Free energy of the spin-½ XY antiferromagnet in a field on the prismatic pentagonal lattice at T = 3

The infinite prismatic pentagonal lattice has sites A, B and C in each cell (x,y). The bonds are A–B, A–B(−1,0), A–C(0,−1), B–C, C–C(1,0) and their translates, where a bare letter means cell 0. Each site has Pauli matrices X, Y, Z, and H is the sum of XᵢXⱼ + YᵢYⱼ over bonds and −3 Zᵢ over sites. Bound f = −T ln tr e^(−H/T) per site.

Bounds are rounded outwards (lower ones down, upper ones up). Gaps and their scale Δ come from the printed numbers, and Δ is rounded up.

Cover the lattice with copies of a tile of N sites. The product of their Gibbs states gives Nf ≤ −T ln tr e^(−H_tile/T) + ⟨cut bonds⟩ (Gibbs–Bogoliubov). For a lower bound, put bonds related by H's symmetries in one class, and divide each coupling in the tile by the share of its class that the tiles keep. H is then the mean of that tiling's symmetric images, and as f is concave in H, Nf is at least the scaled tile's free energy.

The tile 1 = A, 2 = B, 3 = C has these levels, with Sᶻ = ΣZᵢ/2.
Sᶻ = ±1/2: on ↑↑↓, ↑↓↑, ↓↑↑, [0, 2, 0; 2, 0, 2; 0, 2, 0] gives −2√2, 0, 2√2
Sᶻ = ±3/2: 0
These are without the field, which adds −6 Sᶻ.
The trace is e^(3) + e^(1.94) + e^(1) + e^(0.06) + e^(−0.06) + … ≈ 32.3464, and the cut bonds average zero, so f ≤ −3.4765. It lacks a class of bond, and so gives no lower bound.

These are the bounds from the most compact tiles found, with times that leave out that search.
N | bonds kept | f ≥ | f ≤ | time
3 | 2 of 5 | – | −3.4765 | <0.01 s
6 | 6 of 10 | −3.8118 | −3.5254 | 0.02 s
9 | 10 of 15 | −3.7515 | −3.5420 | 0.08 s
12 | 14 of 20 | −3.7364 | −3.5503 | 3 s

Now order the sites by y, then x, then letter. Give each a shield, a few earlier sites, and let h be its bonds to earlier sites plus its field. By strong subadditivity, f is at least the mean over sites of ⟨h⟩ − T[S(site and shield) − S(shield)]. Each term alone is at least −T ln λmax(R), where R is e^(−h/T) traced over the site.
A has the earlier neighbours B(−1,0), C(0,−1), and R has eigenvalues 3.086, 3.475, 3.817, 4.206. Its shield then grows by C(−1,0), C(1,−1), C(2,−1).
B has the earlier neighbour A, and R has eigenvalues 3.273, 3.440. Its shield then grows by C(−1,0), C(1,−1), C(2,−1), C(3,−1).
C has the earlier neighbours B, C(−1,0), and R has eigenvalues 3.086, 3.475, 3.817, 4.206. Its shield then grows by C(2,−1), C(1,−1), C(3,−1).
So −ln(4.206 × 3.440 × 4.206) gives f ≥ −4.11. The Markov entropy decomposition instead minimizes that mean over density matrices that agree wherever their images under H's symmetries overlap, with shields grown to k sites. Its gap to the best tiling's f ≤ −3.5503 is given relative to Δ = 1.56, the most that the best lower bound lets f lie below −T ln 2.
k | unknown averages | f ≥ | gap/Δ | time
1 | 20 | −3.7410 | 12% | 0.2 s
2 | 24 | −3.6530 | 6.6% | 0.2 s
3 | 81 | −3.6393 | 5.7% | 0.3 s
4 | 297 | −3.6365 | 5.5% | 0.8 s
5 | 1268 | −3.6361 | 5.5% | 8 s

These are some uncertified averages in the density matrices that attain those bounds.
average | k = 1 | k = 2 | k = 5
⟨XX⟩ on A, B | −0.225 | −0.175 | −0.160
⟨XX⟩ on A, C(0,−1) | −0.244 | −0.181 | −0.162
⟨XX⟩ on C, C(1,0) | −0.258 | −0.160 | −0.168
⟨Z⟩ on A | 0.629 | 0.652 | 0.660
⟨Z⟩ on C | 0.579 | 0.624 | 0.628
⟨XX⟩ on B(−1,0), C(0,−1) | 0.352 | 0.165 | 0.036
⟨XX⟩ on B, C(−1,0) | 0.352 | −0.003 | 0.034

With translations as the only lattice symmetry, k = 3 gives −3.6525. For comparison, the high-temperature series −T ln 2 − (37/6)T⁻¹ + (841/36)T⁻³ is no bound. It is set beside the bounds on f here.
T | k = 3 ≥ | tiles ≤ | series
12 | −8.820 | −8.779 | −8.818
6 | −5.099 | −5.031 | −5.079
3 | −3.640 | −3.550 | −3.270
3/2 | −3.192 | −3.111 | 1.771
3/4 | −3.062 | −3.013 | 46.632